Delsarte–Yudin and Cohn–Woo three-point bounds for 29 axes on ℝP⁵ with the long-range repulsion −r^(3/2)

N = 29 undirected axes in ℝ⁶ act as classical particles. Two at an angle θ have the distance r = sin θ. The energy E sums −r^(3/2) over all 406 pairs, and E₀ is its minimum.

Bounds are rounded outwards (lower ones down, upper ones up). The percentages that pairs and triples leave or close come from the printed bounds.

With t = cos²θ, a pair has f(t) = −(1 − t)^(3/4). The zonal polynomials of ℝP⁵ are P₁ = (6t − 1)/5, P₂ = (80t² − 48t + 3)/35, P₃ = (112t³ − 120t² + 30t − 1)/21, P₄ = (2304t⁴ − 3584t³ + 1680t² − 240t + 5)/165, … By the addition theorem, each structure factor S_k = 1 + (2/29) Σ_pairs P_k(t) is a sum of squares. For h = Σ c_k P_k,
E = 420.5 c₀ − 14.5 h(1) + Σ_pairs (f − h) + 14.5 Σ_(k≥1) c_k S_k,
so E₀ ≥ 420.5 c₀ − 14.5 h(1) if h ≤ f and c₁, c₂, … ≥ 0.

Where should h touch f? The uniform moments are ⟨t^j⟩ = 1/6, 1/16, 1/32, … If S₁ to S_m vanished, a particle's 28 partners would have Σ t^j = 29⟨t^j⟩ − 1 = 23/6, 13/16, −3/32, … up to j = m. Rule m, the Gauss or Radau quadrature for these sums, puts w partners at each root t of a polynomial. As f's derivatives are nonnegative, its Hermite interpolant there is an h ≤ f. Each has c_k ≥ 0, and proves E₀ ≥ 14.5 Σ w f. The last column is the rule's own 1 + Σ w P_(m+1)(t), which no real configuration can make negative. All entries are calculated from the unrounded t and w.
m | polynomial | t (w) | f(t) | lower bound | S_(m+1)
1 | 168t − 23 | 0.137 (28) | −0.8955 | −363.555 | −0.66
2 | t(184t − 39) | 0 (9.91), 0.212 (18.09) | −1.000, −0.8364 | −363.0970 | 1.4
At m = 3, 640t² + 456t − 81 has a root outside (0, 1). Rule 2 has S₄ = 1.3, S₅ = 0.39, S₆ = 1.5, S₇ = 0.82, S₈ = 0.95, and nothing negative up to k = 14, so by duality those degrees add nothing.

For an explicit h of degree 2, round the nodes to 0, 0.2, 0.2 (doubled where h is tangent). Calculated unrounded and shown to 6 decimals, f's divided differences are
order 0: −1, −0.845897, −0.845897
order 1: 0.770515, 0.793028
order 2: 0.112568
h = −1 + 0.770515t + 0.112568t(t − 0.2)
= −1 + 0.748001t + 0.112568t²
= −0.868298 + 0.679618 P₁ + 0.049248 P₂.
Here f − h = t(t − 0.2)² f⁽³⁾(ξ)/6 ≥ 0, h(1) = −0.13943 and E₀ ≥ −363.098.

Could real particles follow rule 2? Call its shells A, B. The polynomials ℓ_a = Σ ℓ_ak P_k that are 1 on shell a and 0 on the others are 0.2137 − 3.9316 P₁, 0.7863 + 3.9316 P₁. Sums of their products would be uniform averages, so a pair in shell c, at t, would carry 29 Σ ℓ_ak ℓ_bk P_k(t)/n_k − ℓ_a(1)δ_bc − ℓ_b(1)δ_ac triangles with the other sides a and b, where n_k = 1, 20 counts harmonics. The table uses the unrounded t and ℓ.
ab on c | Gram determinant (best signs) | count
AA on A | 1 | 4.277
AB on A | 0.788 | 4.637
BB on A | 0.576 | 13.448
AA on B | 0.788 | 2.542
AB on B | 0.576 | 7.372
BB on B | 0.559 | 9.713
The counts aren't all integers.

For three distinct particles x, y, z let u = x·y, v = x·z, p = y·z − uv and q = (1 − u²)(1 − v²). The zonal polynomials of the azimuths about x become Q₀ = 1, Q₁ = p, Q₂ = (5p² − q)/4, Q₃ = (7p³ − 3pq)/4, Q₄ = (21p⁴ − 14p²q + q²)/8, Q₅ = (33p⁵ − 30p³q + 5pq²)/8, … Averaged over triples, for i, j of the parity of k, M_k[i, j] = 27⟨u^i v^j Q_k⟩ + ⟨u^(i+j) (1 − u²)^k⟩ is positive semidefinite, by the same addition theorem, and the Gram determinant requires q ≥ p². A semidefinite program adds this up to total degree D, and interval arithmetic verifies its bound.
D | moments | nearest shells t (w) with w > 0.06, uncertified | lower bound | seconds
8 | 14 | 0 (9.9), 0.21 (18.1) | no gain | 0.09
12 | 33 | 0 (9.9), 0.21 (18.1) | no gain | 0.2
16 | 63 | 0 (9.9), 0.21 (18.1) | no gain | 0.5
20 | 107 | 6×10⁻⁵ (9.8), 0.2 (14.7), 0.25 (3.5) | −363.0957 | 3.0
24 | 168 | 0.001 (9.9), 0.21 (18.1) | no gain | 17

The best of 1000 numerical descents has, numerically, 29 inequivalent sites, with t from 0 to 0.334. Its verified energy gives −363.0957 ≤ E₀ ≤ −363.0809. Random positions average −352.06, so the correlation energy (the amount that the upper bound saves) is 11.02. Pairs alone leave 0.15% of the correlation energy. Triples close 0% of that at D = 8, 0% at D = 12, 0% at D = 16, 8.1% at D = 20 and 8.1% at D = 24, leaving 0.13%.

At D = 20 the gain over pairs (uncertified) falls to 78% without M₁, 29% without M₂ and 60% without M₃. It stays above 95% without any one of q ≥ p², M₀, M₄ and M₅. These tests don't cover the other constraints. S₁ to S₄ are 0, 0, 1.4, 1.3 in the relaxed optimum (where 0 means under 10⁻⁴) and 8.3×10⁻⁷, 0.0012, 1.5, 1.1 in the trial. On the trial, the certificate's slack comes from penalized triangles (32%), M₃ (28%), M₈ (22%), M₅ (9%) and smaller terms (9%). No pair's slack can exceed the gap, so interval bounds on it show that a ground state has every r ≥ 0.29.